Gap of a frustration-free condensate with 4 modes

N bosons with annihilators a, b, c, d have the Hamiltonian H/N, where H = B₁†B₁ + 2B₂†B₂ + B₃†B₃ + 3B₄†B₄ + 3B₅†B₅ + B₆†B₆ + B₇†B₇ and
B₁ = a² − b²
B₂ = a² − d²
B₃ = ab − c²
B₄ = ad − bd
B₅ = ad − d²
B₆ = b² − bc
B₇ = bc − bd
Bound the least nonzero level Δ as N → ∞.

All bounds are rounded outwards (lower ones down, upper ones up). The percentage width comes from the printed bounds.

H is a sum of positive terms hᵢⱼ, one for each pair of particles. On monomials in the creation operators it acts by differentiation, and is an integer matrix. Two particles: H = [[6,0,−2,0,0,−4], [0,6,0,0,−3,−6], [−2,0,4,−1,0,0], [0,0,−2,2,−1,0], [0,−3,0,−1,4,0], [−4,−3,0,0,0,10]] on a²,ad,b²,bc,bd,d²; H = [[1,−2], [−1,2]] on ab,c²; and H = 0 on any other pair. So a pair term has norm at most 14.396.

Upper bounds. A condensate φ on which every B vanishes has zero energy. Move one boson to an eigenvector of the weighted sum of ∇B∇Bᵀ/|φ|². That state is an eigenstate of H/N up to an error of order 1/√N, so each nonzero eigenvalue x is at least Δ. For example, by amplitudes a:b:c:d,
1:1:1:1 has [[19,−6,−2,−11], [−6,9,−3,0], [−2,−3,6,−1], [−11,0,−1,12]]/4, x(16x³ − 184x² + 576x − 531) = 0, so Δ ≤ 1.7597.

Lower bounds. H² sums products of pair terms that coincide (≥ 0), share one particle (T) or are disjoint (R ≥ 0). If T + tR ≥ κH for n particles and some fixed t, averaging over the n-subsets of N particles gives T + tR(n − 3)/(N − 3) ≥ κH(N − 2)/(n − 2). For large N the left side is at most H², so Δ ≥ κ/(n − 2).

Lower bounds on Δ as n grows. Knabe's version uses only the n-particle gap ε and the pair term's norm, and the other columns are κ/(n − 2):
n | largest matrix | gap ε of H ≥ | Knabe (ε − 14.396)/(n − 2) | t = 0 | t = 1 | t = 100 | seconds
3 | 20 | 0.9533 | none | fails (≈ −4.0) | fails (≈ −4.0) | fails (≈ −4.0) | 0.02
4 | 35 | 2.702 | none | fails (≈ −1.6) | fails (≈ −0.73) | 1.16 | 0.03
5 | 56 | 5.068 | none | fails (≈ −0.67) | 0.569 | 1.745 | 0.03
7 | 120 | 10.06 | none | 0.257 | 1.39 | 1.7534 | 0.07
10 | 286 | 15.44 | 0.1305 | 0.756 | 1.57 | 1.7562 | 0.4

So 1.7562 ≤ Δ ≤ 1.7597, a width of 0.20% of the upper bound. A worst state (uncertified) at n = 10, t = 100 has mean composition 23:23:28:26%, against 25:25:25:25% for the best condensate above.